Frustrating spins 1/2 on a doubly bridged pair of tetrahedra

All 8 sites have spin s = 1/2. H = Σ J Sᵢ·Sⱼ over 14 bonds:
J = 1 on 1–3, 2–3, 3–4, 3–6, 4–5, 5–6, 5–7, 5–8
J = x on 1–2, 1–4, 2–4, 6–7, 6–8, 7–8
As x rises from 0, bound the first point x* at which the ground state's total spin changes.

Bounds are rounded outwards (lower ones down, upper ones up), and the intercepts and slopes of the states' lines are rounded up. Percentages come from the printed bounds.

Write H = A + xB. For x ≤ 0, Lieb–Mattis applies to the sublattices {1,2,4,6,7,8} and {3,5}, of spins 6×1/2 = 3 and 2×1/2 = 1, so S = 2. Let E be the lowest energy with S = 2, and F that of the other 4 sectors. Certified diagonalization (<0.1 s) gives, at x = 0:
S | multiplets | energy ≥ | slope ⟨B⟩ ≤
0 | 14 | −2.351 | 0.296
1 | 28 | −2.689 | 0.913
2 | 20 | −2.957 | 1.435
3 | 7 | −0.781 | 1.417
4 | 1 | 1.999 | 1.501

Split B into solvable pieces, with S(…) summing spins:
  0.5 S(1,2,4)² ≥ 0.5×(1/2)×(3/2) = 0.375; likewise S(6,7,8)²
Subtract the squares' s(s+1) terms, 3×0.75 = 2.25. So B ≥ 2×0.375 − 2.25 = −1.5. By Weyl, F ≥ −2.689 − 1.5x while E's state at x = 0 gives E ≤ −2.956 + 1.435x, so x* ≥ 0.267/2.935 ≥ 0.0909.

E and F are concave, so they lie above their chords and below their states' lines ⟨A⟩ + x⟨B⟩. The spin holds while one of E's lines is under F's chords, and has changed once one of F's lines is under E's chords. A coarse scan first finds the spin changed at x = 0.5, so start there.
x = 0.5: E ≥ −2.255 with line −2.932 + 1.357x, and F ≥ −2.751 (S = 0) with line −1.999 − 1.499x.
  −2.956 + 1.435x minus F's chord is −0.267 at 0 and 0.5125 at 0.5, so x* ≥ 0.5×0.267/0.7795 ≥ 0.17.
  −1.999 − 1.499x minus E's chord is 0.958 at 0 and −0.4935 at 0.5, so x* ≤ 0.5×0.958/1.4515 ≤ 0.34.
x = 0.25: E ≥ −2.601 with line −2.952 + 1.409x, and F ≥ −2.521 (S = 1) with line −2.626 + 0.424x.
  [0, 0.25] is safe: at worst, at 0.25, −2.599 < −2.521.
  −2.952 + 1.409x minus F's chord is −0.07875 at 0.25 and 0.5035 at 0.5, so x* ≥ 0.25 + 0.25×0.07875/0.58225 ≥ 0.283.
  −1.999 − 1.499x minus E's chord is 0.22725 at 0.25 and −0.4935 at 0.5, so x* ≤ 0.25 + 0.25×0.22725/0.72075 ≤ 0.329.
x = 0.35: E ≥ −2.461 with line −2.948 + 1.393x, and F ≥ −2.526 (S = 0) with line −1.999 − 1.499x.
  −2.948 + 1.393x minus F's chord is −0.07875 at 0.25 and 0.06555 at 0.35, so x* ≥ 0.25 + 0.1×0.07875/0.1443 ≥ 0.304.
x = 0.32: E ≥ −2.5028 with line −2.9499 + 1.3975x, and F ≥ −2.4953 (S = 1) with line −2.5885 + 0.2917x.
  [0.25, 0.32] is safe: at worst, at 0.32, −2.502 < −2.496.
  −2.9499 + 1.3975x minus F's chord is −0.0074 at 0.32 and 0.065225 at 0.35, so x* ≥ 0.32 + 0.03×0.0074/0.072625 ≥ 0.3230.
  −2.5885 + 0.2917x minus E's chord is 0.007644 at 0.32 and −0.025405 at 0.35, so x* ≤ 0.32 + 0.03×0.007644/0.033049 ≤ 0.3270.
x = 0.33: E ≥ −2.4888 with line −2.9493 + 1.3958x, and F ≥ −2.4972 (S = 0) with line −2.212 − 0.8637x.
  −2.9499 + 1.3975x minus F's chord is −0.0074 at 0.32 and 0.008475 at 0.33, so x* ≥ 0.32 + 0.01×0.0074/0.015875 ≥ 0.3246.
  −2.212 − 0.8637x minus E's chord is 0.014416 at 0.32 and −0.008221 at 0.33, so x* ≤ 0.32 + 0.01×0.014416/0.022637 ≤ 0.3264.
x = 0.326: E ≥ −2.4944 with line −2.9495 + 1.3965x, and F ≥ −2.4937 (S = 0) with line −2.2139 − 0.8579x.
  [0.32, 0.326] is safe: at worst, at 0.326, −2.4943 < −2.4937.
  −2.9499 + 1.3975x minus F's chord is −0.000615 at 0.326 and 0.008475 at 0.33, so x* ≥ 0.326 + 0.004×0.000615/0.00909 ≥ 0.3262.

So 0.3262 ≤ x* ≤ 0.3264. The width is 0.061% of the lower end, and Weyl's bound reached 28% of that end. To first order in x, S = 1 would cross at (−2.689 + 2.957)/(1.435 − 0.913) ≈ 0.513. Classical spins start to cant near 0.333. Further diagonalization finds a ground state with S = 0 at x = 0.328, 0.5, 1, 1.5, 2, 3, 5 and 10.